30 + 7 unequal charges on the sphere S⁵ with the Coulomb repulsion 1/r

37 classical particles lie on the unit sphere in ℝ⁶: 30 of kind A with charge q = 1 and 7 of kind B with charge q = 3. A pair at chord distance r has the energy qq′ times 1/r. Enclose the lowest total energy E₀.

Bounds are rounded outwards (lower ones down, upper ones up). Unless stated otherwise, gaps come from the printed bounds.

With t = x·y = 1 − r²/2, two unit charges have f(t) = 1/(2 − 2t)^(1/2). The zonal polynomials of S⁵ are P₁ = t, P₂ = (6t² − 1)/5, P₃ = (8t³ − 3t)/5, P₄ = (80t⁴ − 48t² + 3)/35, … By the addition theorem, Σ_ij z_i z_j P_k(t_ij) ≥ 0 for any weights z.

First take z = q. Then any h = Σ c_k P_k ≤ f with c₁, c₂, … ≥ 0 gives E₀ ≥ [2601c₀ − 93h(1)]/2, as Σq = 51 and Σq² = 93. That is the Delsarte–Yudin problem for M = 867/31 ≈ 27.968 equal particles. If their low multipoles vanished, a particle's partners would have Σ t^j = M⟨t^j⟩ − 1, with the uniform average ⟨t^j⟩, that is −1, 3.6613, −1, 0.748, −1, … The best h of degree m touches f at the nodes t of their Gauss or Radau rule, with weights w, and proves 46.5 Σ w f. The table uses the unrounded t and w.
m | t (w) | f(t) | lower bound
1 | −0.037 (26.97) | 0.6944 | 870.7
2 | −1 (3.41), 0.102 (23.55) | 0.5000, 0.7464 | 896.8
3 | −0.495 (10.54), 0.256 (16.43) | 0.5783, 0.8200 | 909.91
4 | −1 (0.11), −0.480 (10.65), 0.260 (16.21) | 0.5000, 0.5812, 0.8222 | 910.08

A single h touches f at the same t for all pairs, whatever their charges. Instead give pairs of the kinds a and b their own h_ab = c_ab + Σ G_k[a, b] P_k ≤ f. If the matrices G_k are positive semidefinite, each multipole term T_k = ½ Σ_ij q_i q_j G_k[a_i, a_j] P_k(t_ij) is nonnegative, and E is a constant plus Σ_pairs qq′(f − h_ab) + Σ T_k. A certificate of degree 4, checked in interval arithmetic, is
h_AA = 0.76279 + 0.4605 P₁ + 0.3201 P₂ + 0.1918 P₃ + 0.0694 P₄
h_AB = 0.75618 + 0.4291 P₁ + 0.2608 P₂ + 0.1165 P₃ + 0.018 P₄
h_BB = 0.74905 + 0.3999 P₁ + 0.2125 P₂ + 0.0708 P₃ + 0.0047 P₄
The G_k pass an exact positivity test, with determinants 2.7×10⁻⁵, 4.6×10⁻⁶, 7.2×10⁻⁶, 2.2×10⁻⁶. The constant is qq′c_ab for each pair, less ½q² Σ_k G_k[a, a] for each particle:
E₀ ≥ 435 × 0.76279 + 630 × 0.75618 + 189 × 0.74905 − 15 × 1.0418 − 31.5 × 0.6879 = 912.48165.

Semidefinite programs give the best certificates. The middle columns are the dual optimum's nearest shell with at least 0.05 partners, as t (partners), and are uncertified.
degree | A around A | A around B | B around B | lower bound | seconds
1 | −0.004 (29) | −0.045 (30) | −0.087 (6) | 870.9 | 0.07
2 | 0.159 (25.65) | 0.088 (25.2) | 0.013 (5.83) | 897.3 | 0.1
4 | 0.412 (13.53) | 0.231 (18.34) | 0.067 (5.1) | 912.513 | 0.2
5 | 0.406 (14.39) | 0.247 (15.58) | 0.085 (5.77) | 912.741 | 0.2
9 | 0.406 (14.39) | 0.247 (15.58) | 0.085 (5.77) | 912.741 | 0.4
16 | 0.406 (14.39) | 0.247 (15.58) | 0.085 (5.77) | 912.741 | 0.8

The best of 800 numerical descents has its nearest pairs in these ranges (up to four in a row).
pairs | t (partners) | energy of all such pairs
A around A | 0.61 to 0.58 (0.27), 0.52 to 0.4 (9.93), 0.33 to 0.22 (3.73), 0.01 (0.07) | 332.5061
A around B | 0.36 (0.29), 0.27 to 0.17 (15.43), 0.02 (0.86), −0.33 to −0.47 (9.29) | 444.0193
B around B | 0.13 to 0.1 (5.14), −0.73 (0.86) | 136.7611
So 912.741 ≤ E₀ ≤ 913.287. Relative to the correlation energy (the 59.91 saved over random positions), the gap is 5.4% with a single h of degree 4, and with matrices 71% at degree 1, 27% at 2, 1.3% at 4, 0.91% at 5, 0.91% at 9 and 0.91% at 16.

From unrounded values, the last gap comes from f − h on AA pairs (30%), T₅ (26%), f − h on AB pairs (18%), T₄ (13%) and other terms, each no larger (13% in all). In the degree-16 certificate, the top eigenvectors of G₁, G₂, …, times the charges, weight a B 2.78, 2.36, 1.67, 0.61, −0.81 times as much as an A, against the charge ratio 3.